Delsarte–Yudin bounds for 16 pure states on ℂP² with the frame potential (1 − r²)^(5/2)

N = 16 pure states of a system with 3 levels act as classical particles. Unit vectors x and y have the distance r = √(1 − |⟨x,y⟩|²). The energy E sums (1 − r²)^(5/2) over all 120 pairs, and E₀ is its minimum. Particles may coincide.

Bounds are rounded outwards (lower ones down, upper ones up). Gaps and the slack on the trial come from the printed bounds.

With t = |⟨x,y⟩|², a pair has f(t) = t^(5/2). The zonal polynomials of ℂP² are P₁ = (3t − 1)/2, P₂ = (10t² − 8t + 1)/3, P₃ = (35t³ − 45t² + 15t − 1)/4, P₄ = (126t⁴ − 224t³ + 126t² − 24t + 1)/5, P₅ = (462t⁵ − 1050t⁴ + 840t³ − 280t² + 35t − 1)/6, … By the addition theorem, each structure factor S_k = 1 + (1/8) Σ_pairs P_k(t) is a sum of squares. For h = Σ c_k P_k,
E = 128 c₀ − 8 h(1) + Σ_pairs (f − h) + 8 Σ_(k≥1) c_k S_k,
so E₀ ≥ 128 c₀ − 8 h(1) if h ≤ f and c₁, c₂, … ≥ 0. Numerically f = 0.127 + 0.462 P₁ + 0.360 P₂ + 0.0568 P₃ − 0.00653 P₄ + 0.00178 P₅ − 0.000674 P₆ + … The negative P₄ term rules out h = f.

Linear programs find h, and interval arithmetic proves h ≤ f. The dual optimum (uncertified) gives a particle w partners at each contact point t, and its first negative S_k shows the least degree worth trying next.
degree | t (w) with w ≥ 0.01 | f(t) | lower bound | next S_k ≤ −0.002 (k ≤ 20) | seconds
1 | 0.289 (15) | 0.045 | 5.38 | S₂ = −1.4 | 0.03
2 | 0 (3.7), 0.385 (11.3) | 0, 0.092 | 8.268 | S₅ = −0.10 | 0.03
5 | 0.005 (3.8), 0.386 (11.2) | 2×10⁻⁶, 0.093 | 8.285 | – | 0.04

The best of 300 descents has, numerically, 3 kinds of site (10 + 5 + 1). Its pairs lie at t = 0.0003 (×10), 0.006 (×15), 0.178 (×10), 0.207 (×5), 0.332 (×10), 0.352 (×20), 0.388 (×20), 0.418 (×5), 0.435 (×10), 0.476 (×10), 0.489 (×5), where f = 2×10⁻⁹, 2.388×10⁻⁶, 0.01341, 0.01944, 0.06338, 0.07358, 0.09384, 0.1130, 0.1250, 0.1567, 0.1668 (at the unrounded t). Its S_k start 0.0017, 0.0067, 0.59, 2.2, 0.28, 1.1. Its verified energy gives 8.285 ≤ E₀ ≤ 8.430. Random positions average 15.238, so the correlation energy (the amount that the upper bound saves) is 6.808. Relative to the correlation energy, the gap is 45% at degree 1, 2.4% at 2 and 2.1% at 5.

A short certificate is exactly
h = 0.1152 + 0.417 P₁ + 0.279 P₂,
with h ≤ f proved on 10 subintervals. It has h(1) = 0.8112 against f(1) = 1, so E₀ ≥ 8.256. Its slack on the trial is 0.174. From unrounded values, the S_k supply 11.8% of that, including S₁ (3.2%) and S₂ (8.6%). The table shares out the rest, assigning the trial's pairs to the nearest local minimum of f − h.
t | P₁, P₂ | f | h | pairs | share of slack
0 | −0.5, 0.333 | 0 | −0.0003 | 35 | 40.6%
0.386 | 0.079, −0.199 | 0.0926 | 0.0925 | 85 | 47.6%

The same h gives E₀ ≥ 0.0576N² − 0.4056N for every N.
N | lower | upper
14 | 5.611 | 5.797
15 | 6.876 | 7.070
16 | 8.256 | 8.430
17 | 9.751 | 9.884
18 | 11.361 | 11.546